Bounds on ground-state correlations in the spinless t–V model on a chain with hexagons and five sites per cell at n = 1/2

Spinless fermions move on an infinite one-dimensional lattice with sites A, B, C, D and E in each cell. Each cell's bonds, with the far end's cell offset in brackets, are of four types:
  α: A–B
  β: B–C
  γ: C–D, C–E
  δ: D–E(1), E–D(1)
Coordination numbers are 1 for A, 2 for B, and 3 for C, D and E.

  H = Σ_bonds [−t T_ij + V q_i q_j],

with T_ij = c†_i c_j + h.c. and q_i = n_i − ½. Here t = 1 and V = 1. There are n = 1/2 fermions per site, or 5/2 per cell, and e is the ground-state energy per site. What can be proved about ⟨q(C0) q(D0)⟩ and ⟨T(B0,C0)⟩ and about other local means, in any ground state averaged over the translations and point symmetries of H? Sites are named by position, so B1 is site B of cell 1.

Bounds and proved ranges are rounded outwards (lower ends down, upper ends up). Percentages and ratios come from the printed numbers.

Averaging also over the particle–hole symmetry changes none of the means bounded here. The state's expectation values (moments) have the given density, and obey four more kinds of constraint. Minimizing and maximizing a mean over all symmetric moments that do so is a semidefinite program, whose dual certifies the range.

Positivity: ⟨O†O⟩ ≥ 0 for every O on one bond, and for all linear combinations of the following. Operators are taken from windows: those of radius 0 to 7, counted in bonds, around the site C0 hold 1, 4, 9, 15, 23, 33, 43 and 53 sites. The largest supplies c_i. That of radius 5 supplies n_i; c†_i c_j; c_i c_j; q_i c_j. Here a pair i, j is a bond. Adjoints are included. These involve 580 moments and give e ≥ −0.8197.

Energy: a ground state lies below every trial state. Uncorrelated sites, filled at random, have energy 0. A Hartree–Fock state with about equal densities on equivalent sites gives e ≤ −0.7940. Matrix-product states of bond dimension 16, 40 and 100 give e ≤ −0.8006, −0.8051 and −0.8056. So the moments' energy is held below −0.8056.

Stationarity: ⟨[H, O]⟩ = 0 for every number-conserving O. A search among O of low degree gave 21 independent equations with no new moments, raising the bound to −0.8187. An example follows.
O = q_k c†_i c_j − h.c., with i = B0, j = C0, k = A0, gives after merging equivalent terms
  2⟨q(A0) q(B0)⟩ − 2⟨q(A0) q(C0)⟩ + 0.25⟨T(B0,C0)⟩ − ⟨q(B0) T(A0,C0)⟩ + 2⟨q(A0) T(B0,D0)⟩ − 2⟨q(A0) q(D0) T(B0,C0)⟩ = 0.
From the best trial state's unrounded means these terms are about −0.43, −0.06, 0.09, 0.15, 0.17 and 0.08, which cancel to two decimals. Without stationarity, the moments found at the lowest and highest ⟨q(C0) q(D0)⟩ make it −0.12 and 0.04.

Stability: the state is a ground state of H − μN for some chemical potential μ, so ⟨O†[H − μN, O]⟩ ≥ 0. This is imposed for linear combinations of one-site operators from the window of radius 5. Particle–hole symmetry allows μ = 0, so they may add or remove particles. For Hermitian O it is the sum rule ⟨[O, [H, O]]⟩ ≥ 0:
  O = q(C0) gives ⟨T(B0,C0)⟩ + 2⟨T(C0,D0)⟩ ≥ 0.

The table has the proved ranges as constraints are added, and then as some are weakened again.
constraints | ⟨q(C0) q(D0)⟩ | ⟨T(B0,C0)⟩ | seconds
single bonds and energy | −0.250 to 0.250 | −1.000 to 1.000 | <0.1
positivity and energy | −0.169 to −0.075 | 0.162 to 0.601 | 4
+ stationarity | −0.165 to −0.082 | 0.309 to 0.439 | 4
+ stability | −0.165 to −0.082 | 0.315 to 0.439 | 4
all four, with the mean-field ceiling −0.7940 | −0.175 to −0.061 | 0.310 to 0.485 | 4
no energy ceiling | −0.202 to −0.043 | 0.305 to 0.606 | 4
no energy ceiling and no stability | −0.250 to 0.250 | −0.982 to 0.978 | 3
For ⟨q(C0) q(D0)⟩, stationarity narrows the range by 12%. With no ceiling it is 1.9 times as wide, and there stability cuts 68% of the range. For ⟨T(B0,C0)⟩, stationarity narrows the range by 70%, and stability then narrows it by 4.6%. With no ceiling it is 2.4 times as wide, and there stability cuts 85% of the range.

With all constraints, the proved ranges are these, beside uncertified values.
mean | bonds apart | proved range | best trial state | mean field
⟨T(B0,C0)⟩ | 1 | 0.315 to 0.439 | 0.377 | 0.378
⟨T(A0,B0)⟩ | 1 | 0.817 to 0.930 | 0.913 | 0.922
⟨T(C0,D0)⟩ | 1 | 0.474 to 0.600 | 0.572 | 0.588
⟨T(D0,E1)⟩ | 1 | 0.392 to 0.510 | 0.469 | 0.480
⟨q(C0) q(D0)⟩ | 1 | −0.165 to −0.082 | −0.107 | −0.086
⟨q(D0) q(E1)⟩ | 1 | −0.149 to −0.058 | −0.082 | −0.057
⟨q(A0) q(B0)⟩ | 1 | −0.225 to −0.189 | −0.216 | −0.212
⟨q(B0) q(C0)⟩ | 1 | −0.088 to −0.041 | −0.062 | −0.036
⟨q(B0) q(D0)⟩ | 2 | −0.035 to 0.069 | 0.016 | 0.000
⟨q(D0) q(D2)⟩ | 2 | −0.070 to 0.110 | 0.015 | 0.000
⟨q(A0) q(C0)⟩ | 2 | −0.017 to 0.052 | 0.029 | 0.000
⟨q(D0) q(E0)⟩ | 2 | −0.083 to 0.127 | 0.024 | 0.000
⟨q(C0) q(D1)⟩ | 2 | −0.046 to 0.101 | 0.021 | 0.000

The ranges prove, for instance, ⟨T(A0,B0)⟩ > ⟨T(B0,C0)⟩, ⟨T(A0,B0)⟩ > ⟨T(C0,D0)⟩, ⟨T(A0,B0)⟩ > ⟨T(D0,E1)⟩ and ⟨T(C0,D0)⟩ > ⟨T(B0,C0)⟩. They exclude the mean-field value of ⟨q(D0) q(E1)⟩ and ⟨q(B0) q(C0)⟩. The energy itself is known to 1.6% of the 0.8056 gained over the uncorrelated sites: −0.8187 ≤ e ≤ −0.8056.